33 + 3 + 3 unequal charges on the sphere S⁴ with the logarithmic repulsion −ln r

39 classical particles lie on the unit sphere in ℝ⁵: 33 of kind A with charge q = 1, 3 of kind B with charge q = 4 and 3 of kind C with charge q = 10. A pair at chord distance r has the energy qq′ times −ln r. Enclose the lowest total energy E₀.

Bounds are rounded outwards (lower ones down, upper ones up). Unless stated otherwise, gaps come from the printed bounds, and shares of the gap are rounded so that they add up.

With t = x·y = 1 − r²/2, two unit charges have f(t) = −½ ln(2 − 2t). The zonal polynomials of S⁴ are P₁ = t, P₂ = (5t² − 1)/4, P₃ = (7t³ − 3t)/4, P₄ = (21t⁴ − 14t² + 1)/8, … By the addition theorem, Σ_ij z_i z_j P_k(t_ij) ≥ 0 for any weights z.

First take z = q. Then any h = Σ c_k P_k ≤ f with c₁, c₂, … ≥ 0 gives E₀ ≥ [5625c₀ − 381h(1)]/2, as Σq = 75 and Σq² = 381. That is the Delsarte–Yudin problem for M = 1875/127 ≈ 14.764 equal particles. If their low multipoles vanished, a particle's partners would have Σ t^j = M⟨t^j⟩ − 1, with the uniform average ⟨t^j⟩, that is −1, 1.9528, −1, 0.2655, … The best h of degree m touches f at the nodes t of their Gauss or Radau rule, with weights w, and proves 190.5 Σ w f. The table uses the unrounded t and w.
m | t (w) | f(t) | lower bound
1 | −0.073 (13.76) | −0.3816 | −1000.7
2 | −1 (1.89), 0.075 (11.88) | −0.6931, −0.3078 | −945.6
3 | −0.629 (4.21), 0.173 (9.55) | −0.5906, −0.2517 | −932.0

A single h touches f at the same t for all pairs, whatever their charges. Instead give pairs of the kinds a and b their own h_ab = c_ab + Σ G_k[a, b] P_k ≤ f. If the matrices G_k are positive semidefinite, each multipole term T_k = ½ Σ_ij q_i q_j G_k[a_i, a_j] P_k(t_ij) is nonnegative, and E is a constant plus Σ_pairs qq′(f − h_ab) + Σ T_k. A certificate of degree 3, checked in interval arithmetic, is
h_AA = −0.29191 + 0.5913 P₁ + 0.2738 P₂ + 0.1339 P₃
h_AB = −0.29193 + 0.5736 P₁ + 0.2397 P₂ + 0.0898 P₃
h_AC = −0.30147 + 0.5331 P₁ + 0.1807 P₂ + 0.0404 P₃
h_BB = −0.29618 + 0.5565 P₁ + 0.2099 P₂ + 0.0603 P₃
h_BC = −0.30708 + 0.5172 P₁ + 0.1582 P₂ + 0.0271 P₃
h_CC = −0.31939 + 0.4809 P₁ + 0.1193 P₂ + 0.0122 P₃
The G_k pass an exact positivity test, with determinants 9.3×10⁻⁹, 6.2×10⁻¹⁰, 1.0×10⁻¹⁰. The constant is qq′c_ab for each pair, less ½q² Σ_k G_k[a, a] for each particle:
E₀ ≥ 528 × (−0.29191) + 396 × (−0.29193) + 990 × (−0.30147) + 48 × (−0.29618) + 360 × (−0.30708) + 300 × (−0.31939) − 16.5 × 0.999 − 24 × 0.8267 − 150 × 0.6124 = −916.9548.

Semidefinite programs give the best certificates. The middle columns are the dual optimum's nearest shell with at least 0.05 partners, as t (partners), and are uncertified.
degree | A around A | A around B | A around C | B around B | B around C | C around C | lower bound | seconds
1 | 0.042 (32) | 0.002 (33) | −0.09 (33) | −0.04 (2) | −0.136 (3) | −0.241 (2) | −996.1 | 0.09
2 | 0.262 (27.89) | 0.196 (25.58) | 0.033 (28) | 0.124 (1.75) | −0.049 (3) | −0.243 (2) | −938.2 | 0.1
3 | 0.513 (15.98) | 0.366 (16.76) | 0.045 (31.97) | 0.226 (2) | −0.033 (2.82) | −0.229 (1.36) | −916.90 | 0.2
4 | 0.568 (13.57) | 0.379 (17.2) | 0.108 (24.94) | 0.235 (0.8) | −0.016 (3) | −0.211 (1.68) | −912.41 | 0.2
6 | 0.632 (10.37) | 0.413 (13.54) | 0.14 (19.81) | 0.231 (1.35) | −0.0002 (3) | −0.179 (2) | −910.003 | 0.3
10 | 0.631 (10.62) | 0.416 (11.98) | 0.143 (19.26) | 0.242 (1.72) | 0.009 (3) | −0.176 (2) | −909.927 | 0.6
18 | 0.631 (10.61) | 0.417 (11.94) | 0.143 (19.26) | 0.243 (1.72) | 0.009 (3) | −0.176 (2) | −909.926 | 1.1

The best of 800 numerical descents has its nearest pairs in these ranges (up to four in a row).
pairs | t (partners) | energy of all such pairs
A around A | 0.71 to 0.48 (9.45), 0.3 to −0.09 (13.82), −0.17 to −0.32 (2.55), −0.39 to −0.52 (4.91) | −117.3836
A around B | 0.48 to 0.42 (12), 0.34 (3), 0.13 (3), −0.1 (1) | −118.1313
A around C | 0.21 to 0.15 (18), −0.39 (3), −0.52 to −0.55 (9), −0.89 (3) | −394.9652
B around B | −0.5 (2) | −26.3595
B around C | 0.01 (3) | −123.3287
C around C | −0.18 (2) | −129.1475
So −909.926 ≤ E₀ ≤ −909.315. Relative to the correlation energy (the 184.4 saved over random positions), the gap is 12% with a single h of degree 3, and with matrices 47% at degree 1, 16% at 2, 4.1% at 3, 1.7% at 4, 0.37% at 6, 0.33% at 10 and 0.33% at 18.

From unrounded values, the last gap comes from T₆ (27%), T₅ (21%), f − h on AC pairs (9%), T₇ (9%) and other terms, each no larger (34% in all). In the degree-18 certificate, the top eigenvectors of G₁, G₂, …, times the charges, weight a C 8.8, 5.81, 1.82, −1.34, −2.06, −0.27 times as much as an A, against the charge ratio 10.